The scattering length of the potential r/sinh(r) in the s wave, bounded by its Born series

In the continuum in three dimensions, H = −∇² + g v(r) (ħ = 1, mass ½), with v(r) = r/sinh(r). At zero energy and ℓ = 0 the radial function R approaches 1 − a/r. How tightly do N Born terms confine a at g = 4 and g = −0.26, and what changes with ℓ = 1?

Bounds are rounded outwards (lower ones down, upper ones up), as is the limit on the eigenvalues x, but coefficients in formulas go to the nearest. Percentages, except shares of μ, come from the printed numbers.

In the Born series a = m₀g − m₁g² + m₂g³ − …, each order inserts v and the zero-energy Green function 1/max(r, s) once more. Piecewise Taylor polynomials enclose these nested integrals in 1.2 s:

m₀ = ∫ r² v dr ≈ 12.17614
m₁ ≈ 34.36199, m₂ ≈ 103.5889, m₃ ≈ 314.8677, m₄ ≈ 958.2618, m₅ ≈ 2916.936, m₆ ≈ 8879.401

These are moments of a positive measure μ on the eigenvalues x of the Birman–Schwinger kernel K = √v (−∇²)⁻¹ √v, and a = ∫ g dμ/(1 + gx). Here Tr K ≈ 4.2072 and Tr K² ≈ 9.5817, which exceeds each x², so 0 < x < 1/0.32. For g > −0.32, Jensen's inequality for dμ shows that 12.1761g/(1 + 2.82208g) is below a for repulsion and above it for attraction. For x dμ it gives a ≤ 12.1761g − 34.3620g²/(1 + 3.01464g). For (1 − 0.32x)dμ, whose mean is (m₁ − 0.32m₂)/(m₀ − 0.32m₁) ≈ 1.02816, it gives a ≥ 1.75905g/(1 + 1.02816g) + 10.4171g/(1 + 25g/8). With m₀m₂ − m₁² ≈ 80.566, m₀m₃ − m₁m₂ ≈ 274.35 and m₁m₃ − m₂² ≈ 88.822, the two-point Gauss rule sharpens the first formula to (12.1761g + 7.10137g²)/(1 + 3.40530g + 1.10247g²). Decimals are shown rounded, while these formulas, the Born sums and the bounds use unrounded ones. The tables use such rules for N moments, fixing nodes at the ends of the range as needed (Radau, Lobatto), and gaps are relative to a as found by direct integration.

At g = 4 the series diverges, its radius being below m₀/m₁ ≈ 0.3543:
N | Born sum | lower | upper | gap
1 | 48.70 | 3.60 | 48.8 | 873%
2 | −501.1 | 3.96 | 7.98 | 78%
3 | 6129 | 4.46 | 6.61 | 42%
4 | −74480 | 5.03 | 6.24 | 23%
5 | 906800 | 5.05 | 5.243 | 3.7%
6 | −1.104×10⁷ | 5.1723 | 5.235 | 1.2%
7 | 1.344×10⁸ | 5.1730 | 5.1815 | 0.16%
Direct integration (uncertified) gives 5.1797, so the upper bound has 88% of the slack at N = 4.

At g = −0.26 the sector has no bound state, since 0.26 < 0.32:
N | Born sum | lower | upper | gap
1 | −3.166 | −16.9 | −3.1 | 97%
2 | −5.489 | −15.6 | −11.8 | 27%
3 | −7.309 | −15.07 | −13.91 | 8.2%
4 | −8.748 | −14.66 | −14.1990 | 3.2%
5 | −9.887 | −14.241 | −14.20747 | 0.24%
6 | −10.79 | −14.2093 | −14.2078140 | 0.010%
Direct integration (uncertified) gives −14.2078194, so the four-term sum misses by 38% and the Gauss rule by 0.062%.

With ℓ = 1, R approaches r − a/r²:
m₀ = ∫ r⁴ v dr/3 ≈ 80.11577
m₁ ≈ 31.08213, m₂ ≈ 17.75062, m₃ ≈ 11.10257
Now Tr K ≈ 1.4024 and Tr K² ≈ 0.51329, so 0 < x < 1/1.39. For g > −1.39, 48.6536g/(1 + 0.173625g) + 31.4622g/(1 + 100g/139) ≤ a ≤ 80.1158g − 31.0821g²/(1 + 0.571088g). At g = 4 that is 147.3 ≤ a ≤ 170, around the integrated 156.3, a gap of 15% instead of 42%. The Gauss rule (80.1158g + 28.2597g²)/(1 + 0.740701g + 0.0658042g²) gives a ≥ 154.0. Numerically, the largest x is 1/1.532 instead of 1/0.3285, and its share of μ 49% instead of 92%.